Carrying a T2′ certificate to a new geometry: H₄⁻ as a flat three-armed star with edges of 1.80 Å (doublet), in cc-pVDZ

H₄⁻, as a flat three-armed star (centre last) with edges of 1.80 Å. Its nuclei are fixed at these points, in Å:
H1 0 0 0.8
H2 1.559 0 −1.9
H3 −1.559 0 −1.9
H4 0 0 −1
We keep all 5 electrons in 20 localized ROHF/cc-pVDZ orbitals of the doublet. Filled in Hartree–Fock: 1 = σ(H2–H4), 2 = σ(H3–H4). Half filled: 3 = s(H1). Empty: 4 = σ*(H2–H4–H3). Outer (empty, and beyond the valence shells): 5–8 = s, px, py, pz on H1; 9–12 = s, px, py, pz on H2; 13–16 = s, px, py, pz on H3; 17–20 = s, px, py, pz on H4.

At each geometry H is the Hamiltonian in its own such orbitals, defined by its integrals rounded to doubles, and E₀ is its lowest doublet energy, in this finite basis and not the continuum. Energies are in millihartree, measured from −1.89809 hartree. Hartree–Fock means the solution that our iterations reach, which need not be the lowest. Bounds are proved, rounding errors included, and other numbers are only computed. The bounds are rounded outwards, and the windows between them come from the printed numbers. A solve can stop short of its optimum, usually by under 0.1 millihartree, so two solves of the same program can differ slightly. Where a solve falls just short of another with the same or fewer conditions, we may give the higher bound for both.

A lower bound L comes from a semidefinite program that writes H − L as a sum of squares, plus terms that vanish at this electron number and spin. The P, Q and G conditions supply the squares O†O in which O is a sum of terms a_p a_q (P), of terms a†_p a†_q (Q), or of terms a†_p a_q and a constant (G). The T2′ condition supplies (C + u)†(C + u) + (C + v)(C + v)†, whose three-body parts cancel. Here C is a sum of cubic terms a†_p a_q a_r, and u and v are sums of single annihilators. We take the state with S_z = S, and use the terms of T2′ that change S_z by ½. The dual program minimizes the energy over one- and two-electron density matrices that give the vanishing terms a zero mean and no allowed square a negative one. No real state need have these relaxed density matrices.

Upper bounds come from selected-CI trial states of up to about 2 million determinants. For each state we try two or more choices of orbitals and starting point, suggested by a rough solve with T2′, and keep the most promising. The number in brackets after each upper bound is the state's second-order perturbation correction, which estimates how far the bound is from the truth, unless the search has missed a lower state. Where a second-order correction has too many terms to sum, we estimate it from a random sample of them. Here Hartree–Fock gives −65.4, and E₀ ≤ −160.7 (0.00). P, Q and G give E₀ ≥ −168.4, a window of 7.7, and adding T2′ gives E₀ ≥ −162.3, a window of 1.6.

We now move the nuclei, and try to reuse that certificate. Its coefficients refer to orbitals, so we first rotate the new Hartree–Fock orbitals, among those of equal occupation, to overlap the old ones as well as they can, comparing their coefficients on symmetrically orthogonalized atomic orbitals. The old relaxed density matrices still satisfy every condition, so their energy with the new H is a ceiling on any of these lower bounds. We try these ways.
- Unchanged: keep the old Q, G and T2′ squares, and charge each pair of electrons the lowest eigenvalue of what is left of H.
- Fixed T2′ squares: multiply their sum by θ, and solve the cheaper program for new P, Q and G squares.
- Repaired: adjust all the old coefficients by least squares until the identity holds. The first 20 steps also penalize the squares' mean at the old density matrices.
- Warm start: take some steps of an iterative solver from the old squares and density matrices, and then make the identity exact, raising the penalty on its error over 120 more steps before a final least-squares repair.
- Cold start: do the same from Hartree–Fock.

The edge goes from 1.80 Å to 1.50 Å, where the nuclei that differ from the full geometry above are at H2 1.299 0 −1.45; H3 −1.299 0 −1.45; H4 0 0 −0.7.
The least singular value of the orbitals' overlap is 0.99. Among the largest changes, the spin-averaged Fock matrix has f(18,18) going from 1825 to 2021, f(20,20) going from 1817 to 2013 and f(8,20) going from 258 to 411, and the repulsion has (8,8|20,20) going from 333 to 396, (14,14|20,20) going from 303 to 359 and (8,8|18,18) going from 300 to 356.
Hartree–Fock gives −102.9, and the ceiling is −169.4. A new trial state gives E₀ ≤ −190.1 (−0.01).
way | E₀ ≥ | window
unchanged | −990 | about 800
P, Q and G alone | −199.3 | 9.2
fixed T2′ squares, θ = 0.5 | −207.8 | 17.7
fixed T2′ squares, θ = 0.2 | −201.2 | 11.1
repaired | −203.7 | 13.6
warm start, 30 steps | −191.7 | 1.6
cold start, 30 steps | −197.2 | 7.1
warm start, 100 steps | −191.5 | 1.4
cold start, 100 steps | −195.3 | 5.2
converged | −191.5 | 1.4

The edge goes from 1.80 Å to 2.25 Å, where the nuclei that differ from the full geometry above are at H2 1.949 0 −2.575; H3 −1.949 0 −2.575; H4 0 0 −1.45.
The least singular value of the orbitals' overlap is 0.99. Among the largest changes, the spin-averaged Fock matrix has f(8,20) going from 258 to 69, f(10,18) going from 187 to 54 and f(17,17) going from 1050 to 937, and the repulsion has (8,8|20,20) going from 333 to 256, (10,10|18,18) going from 314 to 248 and (12,12|18,18) going from 303 to 241.
Hartree–Fock gives −8.8, and the ceiling is −105.6. A new trial state gives E₀ ≤ −127.2 (0.00).
way | E₀ ≥ | window
unchanged | −1420 | about 1300
P, Q and G alone | −133.1 | 5.9
fixed T2′ squares, θ = 0.5 | −158.0 | 30.8
fixed T2′ squares, θ = 0.2 | −138.0 | 10.8
repaired | −173.5 | 46.3
warm start, 30 steps | −129.0 | 1.8
cold start, 30 steps | −138.1 | 10.9
warm start, 100 steps | −128.7 | 1.5
cold start, 100 steps | −132.3 | 5.1
converged | −128.6 | 1.4

The edge goes from 1.80 Å to 1.25 Å, where the nuclei that differ from the full geometry above are at H2 1.083 0 −1.075; H3 −1.083 0 −1.075; H4 0 0 −0.45.
The least singular value of the orbitals' overlap is 0.98. Among the largest changes, the spin-averaged Fock matrix has f(20,20) going from 1817 to 2311, f(18,18) going from 1825 to 2314 and f(4,4) going from 368 to 795, and the repulsion has (6,6|18,18) going from 277 to 388, (8,8|18,18) going from 300 to 411 and (10,10|20,20) going from 303 to 413.
Hartree–Fock gives −121.2, and the ceiling is −107.5. A new trial state gives E₀ ≤ −206.6 (−0.01).
way | E₀ ≥ | window
unchanged | −1850 | about 1600
P, Q and G alone | −217.6 | 11.0
fixed T2′ squares, θ = 0.5 | −255.3 | 48.7
fixed T2′ squares, θ = 0.2 | −227.3 | 20.7
repaired | −237.2 | 30.6
warm start, 30 steps | −208.3 | 1.7
cold start, 30 steps | −214.0 | 7.4
warm start, 100 steps | −208.0 | 1.4
cold start, 100 steps | −211.6 | 5.0
converged | −207.8 | 1.2

The edge goes from 1.80 Å to 1.00 Å, where the nuclei that differ from the full geometry above are at H2 0.866 0 −0.7; H3 −0.866 0 −0.7; H4 0 0 −0.2.
The least singular value of the orbitals' overlap is 0.94. Among the largest changes, the spin-averaged Fock matrix has f(4,4) going from 368 to 1400, f(20,20) going from 1817 to 2736 and f(18,18) going from 1825 to 2721, and the repulsion has (6,6|18,18) going from 277 to 464, (7,7|18,18) going from 276 to 451 and (11,11|19,19) going from 279 to 446.
Hartree–Fock gives −98.7, and the ceiling is 112.5. A new trial state gives E₀ ≤ −186.3 (−0.01).
way | E₀ ≥ | window
unchanged | −2830 | about 2600
P, Q and G alone | −199.3 | 13.0
fixed T2′ squares, θ = 0.5 | −308 | about 120
fixed T2′ squares, θ = 0.2 | −222.2 | 35.9
repaired | −244.2 | 57.9
warm start, 30 steps | −188.3 | 2.0
cold start, 30 steps | −192.4 | 6.1
warm start, 100 steps | −187.5 | 1.2
cold start, 100 steps | −192.0 | 5.7
converged | −187.2 | 0.9